The lowest σ level of NLi⁹⁺ at R = 0.47, by local energies

In atomic units and in the 3D continuum, one electron has h = −∇²/2 − 7/r₁ − 3/r₂, with the two centres fixed 0.47 apart. Bound its lowest energy E.

Final and intermediate bounds are rounded outwards (lower ones down, upper ones up), with their coefficients and those of P rounded in the safe direction. Gaps come from the printed bounds.

1. The united atom. Giving the centres 7/10 and 3/10 of the kinetic energy makes h an average of two atoms of charge 10: E ≥ −10²/2 = −50.

2. Separation. Put ξ = (r₁ + r₂)/0.47, η = (r₂ − r₁)/0.47, x = (1 − η)/2 and ψ = (ξ + c)^σ·e^(βη − pξ)P(x), with σ = 4.7/(2p) − 1. Then hψ/ψ + 2p²/0.47² = (GP/P − f)/(2r₁r₂), where y = 1/(ξ + c),
f = σ[2pc + σ + 1 − 2(p(c² − 1) + cσ)y + (σ − 1)(c² − 1)y²] and GP = x(1 − x)(4(p² − β²)P + 4βP′ − P″) + (1 − 2x)((2β − 1.88)P − P′).
By Barta's inequality, P > 0 and GP ≥ P·max f prove that h is at least −2p²/R², with R the distance between the centres. P comes from the power series, and a polynomial is nonnegative on [0, 1] if its coefficients' running sums are.
At p = 1.93, σ = 4.7/3.86 − 1 ≈ 0.21762, and c = 0.95 gives f ≤ 1.063 − 0.008y + 0.017y² ≤ 1.064 for 0 < y ≤ 1/1.95.
With β = 1, P = 1 − 0.95x + 1.46x² has GP − 1.064P = 0.006 + 0.0164x + 1.83554x² + 14.237636x³ − 15.913416x⁴, with running sums 0.006, 0.0224, 1.85794, 16.095576, 0.18216.
So E ≥ −2·1.93²/0.47² ≥ −33.7248.
At p = 1.868, σ = 4.7/3.736 − 1 ≈ 0.25803, and c = 0.94 gives f ≤ 1.2308 − 0.0129y + 0.0223y² ≤ 1.2308 for 0 < y ≤ 1/1.94.
With β = 1.1, P = 1 − 0.911x + 0.869x² − 0.085x³ + 0.372x⁴ has GP − 1.2308P = 0.0002 + 0.0010348x + 0.002237744x² + 0.00955688x³ + 6.126500416x⁴ − 2.618492928x⁵ − 3.391782912x⁶, with running sums 0.0002, 0.0012348, 0.003472544, 0.013029424, 6.13952984, 3.521036912, 0.129254.
So E ≥ −2·1.868²/0.47² ≥ −31.5928.
At p = 1.855, σ = 4.7/3.71 − 1 ≈ 0.26685, and c = 0.937 gives f ≤ 1.2657 − 0.0126y + 0.0239y² ≤ 1.2657 for 0 < y ≤ 1/1.937.
With β = 1.1, P = 1 − 0.946x + 0.781x² − 0.198x³ + 0.202x⁴ + 0.056x⁵ + 0.076x⁶ has GP − 1.2657P = 0.0003 + 0.0003322x + 0.0037497x² + 0.0049293x³ + 0.0077947x⁴ + 0.0082008x⁵ + 2.5557682x⁶ − 1.876558x⁷ − 0.6782316x⁸, with running sums 0.0003, 0.0006322, 0.0043819, 0.0093112, 0.0171059, 0.0253067, 2.5810749, 0.7045169, 0.0262853.
So E ≥ −2·1.855²/0.47² ≥ −31.1546.

3. A trial state. Take e^(−1.74ξ)Y with Y = 1 + 1.3η + 1.3η² + 0.6η³. The volume element is (ξ² − η²)dξ dη. So for charges Z₁ and Z₂ and a decay rate w in ξ, ⟨h⟩ = 2⟨w²(ξ² − 1) + (1 − η²)Y′²/Y² − R(Z₁ + Z₂)ξ − R(Z₁ − Z₂)η⟩/(R²⟨ξ² − η²⟩), with separate averages over ξ and η. The weight e^(−3.48ξ) on ξ > 1 gives ⟨ξ⟩ = 112/87 and ⟨ξ²⟩ = 13169/7569. Also
Y² = 1 + 2.6η + 4.29η² + 4.58η³ + 3.25η⁴ + 1.56η⁵ + 0.36η⁶ and (1 − η²)Y′² = 1.69 + 6.76η + 9.75η² + 2.6η³ − 8.2η⁴ − 9.36η⁵ − 3.24η⁶.
The weight Y² has mean 548/175 on |η| < 1, and gives ⟨η⟩ = 10529/16440, ⟨η²⟩ = 4451/8220 and ⟨(1 − η²)Y′²/Y²⟩ = 993/1096. So
⟨h⟩ ≈ 2(1.74²·0.73986 + 0.9060219 − 4.7·1.287356 − 1.88·0.6404501)/(0.47²(1.739860 − 0.5414842)), and ⟨h⟩ ≤ −31.0409.

Result: −31.1546 ≤ E ≤ −31.0409. Relative to the trial state's total binding, 31.0409, the gaps are 61.1% (united atom), 8.6% (P of degree 2), 1.8% (P of degree 4) and 0.37% (P of degree 6). Numerical separation gives −31.0692 (uncertified), 0.0854 above the lower bound and 0.0283 below the upper. At p = 1.855, the best functions of ξ and η would have max f ≈ 1.26495 and min GP/P ≈ 1.27615 (uncertified), where the proof has 1.2657 for both.
With the centres' own energy 21/0.47, the total lies between 13.5262 and 13.6400, at least 38.0262 above the separated limit −49/2.

Second case. One electron has h = −∇²/2 − 7/r₁ − 3/r₂, with the two centres fixed 0.7 apart.

1. The united atom. As in the last case.

2. Separation. Put ξ = (r₁ + r₂)/0.7, η = (r₂ − r₁)/0.7, x = (1 − η)/2 and ψ = (ξ + c)^σ·e^(βη − pξ)P(x), with σ = 7/(2p) − 1. Then hψ/ψ + 2p²/0.7² = (GP/P − f)/(2r₁r₂), where y = 1/(ξ + c),
f = σ[2pc + σ + 1 − 2(p(c² − 1) + cσ)y + (σ − 1)(c² − 1)y²] and GP = x(1 − x)(4(p² − β²)P + 4βP′ − P″) + (1 − 2x)((2β − 2.8)P − P′).
At p = 3, σ = 7/6 − 1 ≈ 0.16667, and c = 1 gives f ≤ 1.20 − 0.05y ≤ 1.2 for 0 < y ≤ 1/2.
With β = 1.6, P = 1 − 0.8x + 4.7x² has GP − 1.2P = 0.08x + 43.992x² + 77.76x³ − 121.072x⁴, with running sums 0, 0.08, 44.072, 121.832, 0.76.
So E ≥ −2·3²/0.7² = −1800/49 ≥ −36.7347.
At p = 2.71, σ = 7/5.42 − 1 ≈ 0.29151, and c = 0.95 gives f ≤ 1.878 − 0.007y + 0.021y² ≤ 1.880 for 0 < y ≤ 1/1.95.
With β = 1.9, P = 1 − 0.88x + 1.31x² + 0.77x³ + 2.27x⁴ has GP − 1.880P = 0.0228x + 0.056768x² − 0.022884x³ + 85.248744x⁴ − 51.1434x⁵ − 33.905628x⁶, with running sums 0, 0.0228, 0.079568, 0.056684, 85.305428, 34.162028, 0.2564.
So E ≥ −2·2.71²/0.7² ≥ −29.9760.
At p = 2.669, σ = 7/5.338 − 1 ≈ 0.31135, and c = 0.947 gives f ≤ 1.9823 − 0.0121y + 0.0222y² ≤ 1.9823 for 0 < y ≤ 1/1.947.
With β = 1.9, P = 1 − 0.983x + 0.895x² − 0.038x³ + 0.607x⁴ + 0.713x⁵ has GP − 1.9823P = 0.0007 + 0.0030449x + 0.004075648x² + 0.002797632x³ + 0.001334248x⁴ + 37.18180748x⁵ − 27.030250136x⁶ − 10.020675972x⁷, with running sums 0.0007, 0.0037449, 0.007820548, 0.01061818, 0.011952428, 37.193759908, 10.163509772, 0.1428338.
So E ≥ −2·2.669²/0.7² ≥ −29.0758.
At p = 2.663, σ = 7/5.326 − 1 ≈ 0.31431, and c = 0.946 gives f ≤ 1.9968 − 0.0109y + 0.0227y² ≤ 1.9972 for 0 < y ≤ 1/1.946.
With β = 2, P = 1 − 0.8x + 0.65x² − 0.02x³ + 0.33x⁴ + 0.36x⁵ + 0.5x⁶ has GP − 1.9972P = 0.0028 + 0.004036x + 0.0225232x² − 0.0129558x³ + 0.13951908x⁴ − 0.1107954x⁵ + 29.70838828x⁶ − 23.46872136x⁷ − 6.183138x⁸, with running sums 0.0028, 0.006836, 0.0293592, 0.0164034, 0.15592248, 0.04512708, 29.75351536, 6.284794, 0.101656.
So E ≥ −2·2.663²/0.7² ≥ −28.9452.

3. A trial state. Take e^(−2.5ξ)Y with Y = 1 + 2η + 2.5η² + 3η³ + 1.8η⁴. The weight e^(−5ξ) on ξ > 1 gives ⟨ξ⟩ = 1.2 and ⟨ξ²⟩ = 1.48. Also
Y² = 1 + 4η + 9η² + 16η³ + 21.85η⁴ + 22.2η⁵ + 18η⁶ + 10.8η⁷ + 3.24η⁸ and (1 − η²)Y′² = 4 + 20η + 57η² + 98.8η³ + 92η⁴ + 10.8η⁵ − 101.16η⁶ − 129.6η⁷ − 51.84η⁸.
The weight Y² has mean 7911/700 on |η| < 1, and gives ⟨η⟩ = 18700/23733, ⟨η²⟩ ≈ 0.6679958 and ⟨(1 − η²)Y′²/Y²⟩ = 1648/879. So
⟨h⟩ ≈ 2(2.5²·0.48 + 1.874858 − 7·1.2 − 2.8·0.7879324)/(0.7²(1.48 − 0.6679958)), and ⟨h⟩ ≤ −28.8093.

Result: −28.9452 ≤ E ≤ −28.8093. Relative to the trial state's total binding, 28.8093, the gaps are 73.6% (united atom), 27.5% (P of degree 2), 4.0% (P of degree 4), 0.93% (P of degree 5) and 0.47% (P of degree 6). Numerical separation gives −28.8314 (uncertified). At p = 2.663, the best functions of ξ and η would have max f ≈ 1.99656 and min GP/P ≈ 2.01916 (uncertified), where the proof has 1.9972 for both.
With the centres' own energy 21/0.7, the total lies between 1.0548 and 1.1907, at least 25.5548 above the separated limit −49/2.

Third case. One electron has h = −∇²/2 − 7/r₁ − 3/r₂, with the two centres fixed 1 apart.

1. The united atom. As in the last case.

2. Separation. Put ξ = (r₁ + r₂), η = (r₂ − r₁), x = (1 − η)/2 and ψ = (ξ + c)^σ·e^(βη − pξ)P(x), with σ = 10/(2p) − 1. Then hψ/ψ + 2p²/1² = (GP/P − f)/(2r₁r₂), where y = 1/(ξ + c),
f = σ[2pc + σ + 1 − 2(p(c² − 1) + cσ)y + (σ − 1)(c² − 1)y²] and GP = x(1 − x)(4(p² − β²)P + 4βP′ − P″) + (1 − 2x)((2β − 4)P − P′).
At p = 4.2, σ = 10/8.4 − 1 ≈ 0.19048, and c = 1 gives f ≤ 1.83 − 0.07y ≤ 1.83 for 0 < y ≤ 1/2.
With β = 2.5, P = 1 − 0.9x + 8.3x² + 14x³ + 51x⁴ has GP − 1.83P = 0.07 + 0.307x + 7.147x² − 3.068x³ + 2829.362x⁴ − 456.28x⁵ − 2323.56x⁶, with running sums 0.07, 0.377, 7.524, 4.456, 2833.818, 2377.538, 53.978.
So E ≥ −2·4.2²/1² = −35.28.
At p = 3.91, σ = 10/7.82 − 1 ≈ 0.27877, and c = 0.97 gives f ≤ 2.472 − 0.021y + 0.012y² ≤ 2.472 for 0 < y ≤ 1/1.97.
With β = 2.8, P = 1 − 0.9x + 3.8x² + 6.8x³ + 21x⁴ + 47x⁵ has GP − 2.472P = 0.028 + 0.2972x − 0.23916x² + 10.89468x³ + 6.6252x⁴ + 3416.06808x⁵ − 2007.7976x⁶ − 1400.2428x⁷, with running sums 0.028, 0.3252, 0.08604, 10.98072, 17.60592, 3433.674, 1425.8764, 25.6336.
So E ≥ −2·3.91²/1² = −30.5762.
At p = 3.719, σ = 10/7.438 − 1 ≈ 0.34445, and c = 0.957 gives f ≤ 2.9150 − 0.0114y + 0.0191y² ≤ 2.915 for 0 < y ≤ 1/1.957.
With β = 3, P = 1 − 0.92x + 0.82x² + 0.16x³ + 1.13x⁴ + 2.27x⁵ + 4.5x⁶ has GP − 2.915P = 0.005 + 0.005644x + 0.02791952x² + 0.11708856x³ − 0.09768704x⁴ + 0.20707868x⁵ + 385.63168216x⁶ − 298.90782788x⁷ − 86.957298x⁸, with running sums 0.005, 0.010644, 0.03856352, 0.15565208, 0.05796504, 0.26504372, 385.89672588, 86.988898, 0.0316.
So E ≥ −2·3.719²/1² ≥ −27.6620.

3. A trial state. Take e^(−3.55ξ)Y with Y = 1 + 2η + 4η² + 10η³ + 8η⁴. The weight e^(−7.1ξ) on ξ > 1 gives ⟨ξ⟩ = 81/71 and ⟨ξ²⟩ = 6661/5041. Also
Y² = 1 + 4η + 12η² + 36η³ + 72η⁴ + 112η⁵ + 164η⁶ + 160η⁷ + 64η⁸ and (1 − η²)Y′² = 4 + 32η + 180η² + 576η³ + 1228η⁴ + 1312η⁵ − 388η⁶ − 1920η⁷ − 1024η⁸.
The weight Y² has mean 15731/315 on |η| < 1, and gives ⟨η⟩ = 13328/15731, ⟨η²⟩ ≈ 0.7420842 and ⟨(1 − η²)Y′²/Y²⟩ = 44224/15731. So
⟨h⟩ ≈ 2(3.55²·0.321365 + 2.811264 − 10·1.140845 − 4·0.8472443)/(1²(1.321365 − 0.7420842)), and ⟨h⟩ ≤ −27.4000.

Result: −27.6620 ≤ E ≤ −27.4. Relative to the trial state's total binding, 27.4, the gaps are 82.5% (united atom), 28.8% (P of degree 4), 11.6% (P of degree 5) and 0.96% (P of degree 6). Numerical separation gives −27.5096 (uncertified). At p = 3.719, the best functions of ξ and η would have max f ≈ 2.91380 and min GP/P ≈ 2.95716 (uncertified), where the proof has 2.915 for both.
With the centres' own energy 21, the total lies between −6.662 and −6.4, at least 17.838 above the separated limit −49/2.